A local average in the Ising antiferromagnet in a field on the maple-leaf lattice

The infinite maple-leaf lattice has sites A to F in each cell (x,y). The bonds are A–B, A–C, A–D, A–E(0,−1), A–F(0,−1), B–C, B–D(−1,0), B–E(−1,0), B–F(0,−1), C–D, C–E(−1,0), C–F, D–E, D–F, E–F and their translates, where a bare letter means cell 0. Each site has a spin + or −, and δᵢⱼ is 1 for equal spins and 0 otherwise, while uᵢ is 1 for + and 0 for −. The Boltzmann weight has a factor (3/4)^δᵢⱼ for each bond and 4^uᵢ for each site. Up to a shift of the energy's zero, that is H = −ΣJσᵢσⱼ − hΣσᵢ with βJ = −0.144 and βh = 0.693. Bound ⟨uᵢ⟩ on site B, averaged over the lattice's symmetries, in any periodic Gibbs state.

Bounds are rounded outwards (lower ones down, upper ones up), and the gaps between them come from the printed numbers.

Averaging over lattice symmetries keeps a state Gibbs. In a Gibbs state any finite set of free sites has Boltzmann probabilities given its boundary (the Dobrushin–Lanford–Ruelle equations), but the boundary's distribution is unknown. So any quantity's average lies between its least and greatest conditional mean, and terms that average to zero by symmetry may be added to it first. The tables give these conditional means, with one boundary state for each distinct row of means, and in each ⟨X⟩ is the wanted average.

Let site 0 = A be free, with the boundary 1 = B, 2 = C, 3 = D, 4 = E(0,−1), 5 = F(0,−1). Take X = u₀, Y = (u₁ + u₂ + u₃ + u₄ + u₅)/5, V = δ₀₁ and W = δ₄₅. By symmetry ⟨X⟩ = ⟨Y⟩ and ⟨V⟩ = ⟨W⟩.
boundary | odds +:− | X | Y | V | W | X − (19/59)(X − Y) − (2/73)(V − W) | X − (11/29)(X − Y)
+++++ | 243:256 | 243/499 | 1 | 243/499 | 1 | 0.666 | 0.682
++++− | 27:16 | 27/43 | 4/5 | 27/43 | 0 | 0.666 | 4322/6235
+++−− | 3:1 | 3/4 | 3/5 | 3/4 | 1 | 0.709 | 0.693
++−++ | 27:16 | 27/43 | 4/5 | 27/43 | 1 | 0.694 | 4322/6235
++−+− | 3:1 | 3/4 | 3/5 | 3/4 | 0 | 0.681 | 0.693
++−−− | 16:3 | 16/19 | 2/5 | 16/19 | 1 | 0.704 | 0.674
+−−+− | 16:3 | 16/19 | 2/5 | 16/19 | 0 | 0.677 | 0.674
+−−−− | 256:27 | 256/283 | 1/5 | 256/283 | 1 | 0.680 | 0.637
−++++ | 27:16 | 27/43 | 4/5 | 16/43 | 1 | 0.701 | 4322/6235
−+++− | 3:1 | 3/4 | 3/5 | 1/4 | 0 | 0.695 | 0.693
−++−− | 16:3 | 16/19 | 2/5 | 3/19 | 1 | 0.723 | 0.674
−+−++ | 3:1 | 3/4 | 3/5 | 1/4 | 1 | 0.722 | 0.693
−+−+− | 16:3 | 16/19 | 2/5 | 3/19 | 0 | 0.695 | 0.674
−+−−− | 256:27 | 256/283 | 1/5 | 27/283 | 1 | 0.702 | 0.637
−−−+− | 256:27 | 256/283 | 1/5 | 27/283 | 0 | 0.675 | 0.637
−−−−− | 4096:243 | 0.944 | 0 | 0.056 | 1 | 0.66586 | 0.586
X − (19/59)(X − Y) − (2/73)(V − W) is least at −−−−−, so ⟨X⟩ ≥ 0.6658. X − (11/29)(X − Y) is greatest at ++++−, ++−++ and −++++, so ⟨X⟩ ≤ 4322/6235.

Let sites 0 = F(0,−1) and 1 = A be free, with the boundary 2 = B, 3 = C(0,−1), 4 = D(0,−1), 5 = E(0,−1), 6 = C, 7 = D. Take X = (u₀ + u₁)/2, Y = (u₂ + u₃ + u₄ + u₅ + u₆ + u₇)/6 and V = (u₂ + u₅)/2. By symmetry ⟨X⟩ = ⟨Y⟩ and ⟨X⟩ = ⟨V⟩.
boundary | odds ++:+−:−+:−− | X | Y | V | X − (16/69)(X − Y) − (2/63)(X − V) | X − (7/32)(X − Y) − (3/41)(X − V)
++++++ | 6561:6912:6912:4096 | 0.5503 | 1 | 1 | 0.669 | 0.682
+++++− | 729:432:768:256 | 0.608 | 5/6 | 1 | 0.673 | 0.686
++++−− | 243:81:256:48 | 0.655 | 2/3 | 1 | 0.669 | 0.683
+++−++ | 81:48:48:16 | 129/193 | 5/6 | 1/2 | 0.701 | 0.692
+++−+− | 27:9:16:3 | 79/110 | 2/3 | 1/2 | 0.699 | 0.691
+++−−− | 432:81:256:27 | 0.754 | 1/2 | 1/2 | 0.687 | 0.680
++−++− | 81:48:48:16 | 129/193 | 2/3 | 1 | 0.679 | 0.6923
++−+−− | 27:9:16:3 | 79/110 | 1/2 | 1 | 0.677 | 0.691
++−−+− | 48:16:16:3 | 64/83 | 1/2 | 1/2 | 0.700 | 0.692
++−−−− | 768:144:256:27 | 0.810 | 1/3 | 1/2 | 0.690 | 0.683
+−−+−− | 48:16:16:3 | 64/83 | 1/3 | 1 | 0.677 | 0.692
+−−−−− | 4096:768:768:81 | 0.851 | 1/6 | 1/2 | 0.681 | 0.676
−++−++ | 48:16:16:3 | 64/83 | 2/3 | 0 | 0.722 | 0.692
−++−+− | 768:144:256:27 | 0.810 | 1/2 | 0 | 0.712 | 0.683
−++−−− | 12288:1296:4096:243 | 0.836 | 1/3 | 0 | 0.693 | 0.665
−+−−+− | 4096:768:768:81 | 0.8514 | 1/3 | 0 | 0.704 | 0.676
−+−−−− | 65536:6912:12288:729 | 0.879 | 1/6 | 0 | 0.686 | 0.659
−−−−−− | 1048576:110592:110592:6561 | 0.90821 | 0 | 0 | 0.66878 | 0.643
X − (16/69)(X − Y) − (2/63)(X − V) is least at −−−−−−, so ⟨X⟩ ≥ 0.6687. X − (7/32)(X − Y) − (3/41)(X − V) is greatest at ++−++−, so ⟨X⟩ ≤ 0.6923.

Let sites 0 = A, 1 = B and 2 = C be free, with the boundary 3 = D, 4 = E(0,−1), 5 = F(0,−1), 6 = D(−1,0), 7 = E(−1,0), 8 = F. Take X = (u₀ + u₁ + u₂)/3, Y = (u₃ + u₄ + u₅ + u₆ + u₇ + u₈)/6 and V = (u₃ + u₅ + u₇)/3. By symmetry ⟨X⟩ = ⟨Y⟩ and ⟨X⟩ = ⟨V⟩.
boundary | X | Y | V | X − (13/84)(X − Y) − (1/19)(X − V) | X − (2/13)(X − Y) − (1/13)(X − V)
++++++ | 0.5978 | 1 | 1 | 0.6812 | 0.691
+++++− | 0.6303 | 5/6 | 1 | 0.6812 | 0.690
++++−+ | 0.664 | 5/6 | 2/3 | 0.690 | 0.690
++++−− | 0.691 | 2/3 | 2/3 | 0.686 | 0.685
+++−+− | 0.664 | 2/3 | 1 | 0.682 | 0.690
+++−−− | 0.719 | 1/2 | 2/3 | 0.682 | 0.681
++−++− | 193/276 | 2/3 | 2/3 | 0.693 | 1241/1794
++−+−+ | 0.7273 | 2/3 | 1/3 | 0.697 | 0.688
++−+−− | 0.757 | 1/2 | 1/3 | 0.695 | 0.685
++−−+− | 0.7273 | 1/2 | 2/3 | 0.689 | 0.688
++−−−+ | 0.747 | 1/2 | 1/3 | 0.687 | 0.677
++−−−− | 0.778 | 1/3 | 1/3 | 0.686 | 0.675
+−+−+− | 193/276 | 1/2 | 1 | 0.684 | 1241/1794
+−+−−− | 0.757 | 1/3 | 2/3 | 0.687 | 0.685
+−−+−− | 0.788 | 1/3 | 1/3 | 0.694 | 0.683
+−−−−− | 0.811 | 1/6 | 1/3 | 0.686 | 0.675
−+−+−+ | 0.788 | 1/2 | 0 | 0.702 | 0.683
−+−+−− | 0.811 | 1/3 | 0 | 0.694 | 0.675
−+−−−− | 0.834 | 1/6 | 0 | 0.687 | 0.667
−−−−−− | 0.85938 | 0 | 0 | 0.68115 | 0.661
X − (13/84)(X − Y) − (1/19)(X − V) is least at −−−−−−, so ⟨X⟩ ≥ 0.6811. X − (2/13)(X − Y) − (1/13)(X − V) is greatest at ++−++− and +−+−+−, so ⟨X⟩ ≤ 1241/1794.

Using every such identity gives a linear program for the boundary states' probabilities. Each row below adds one set of free sites, which replaces any that it contains. Gaps are relative to |⟨uᵢ⟩ − 1/2|, the distance from random states, which is 0.188 at the last row's midpoint.
region added | unknowns | ⟨uᵢ⟩ ≥ | ⟨uᵢ⟩ ≤ | gap | time
each single site | 32 | 0.680 | 0.693 | 6.9% | 0.02 s
F(0,−1), A | 36 | 0.6843 | 0.6900 | 3.0% | 0.01 s
A, B | 100 | 0.6844 | 0.6895 | 2.7% | 0.04 s
A, D | 228 | 0.6866 | 0.6893 | 1.4% | 0.1 s
A, B, C | 188 | 0.6866 | 0.6893 | 1.4% | 0.08 s
E(−1,0), A, B | 280 | 0.6870 | 0.6882 | 0.64% | 0.2 s
A, B, C, D | 128 | 0.68712 | 0.68803 | 0.48% | 0.04 s
D(−1,0), E(−1,0), A, B, C | 256 | 0.68725 | 0.68795 | 0.37% | 0.2 s
D(−1,0), E(−1,0), F(−1,0), A, B, C | 136 | 0.68729 | 0.68791 | 0.33% | 0.07 s
A, B, C, D, E, F, A(0,1) | 512 | 0.68739 | 0.68790 | 0.27% | 1 s

In row 9, the range is [0.6117, 0.7739] from one region and its own symmetries alone, [0.6866, 0.6885] with identities between single sites and [0.6872, 0.6880] with those between pairs. The largest shifts, in total variation, that each neighbour alone can cause in a site's distribution sum to as much as 5×0.141 = 0.705, so Dobrushin's criterion proves the Gibbs state unique. With the weight (3/4)^(δᵢⱼ) changed to w^(δᵢⱼ), row 9 gives [0.5858, 0.5911] at w = 2/5, [0.6356, 0.6379] at w = 3/5, [0.7219, 0.7222] at w = 5/6 and [0.7565, 0.7566] at w = 10/11.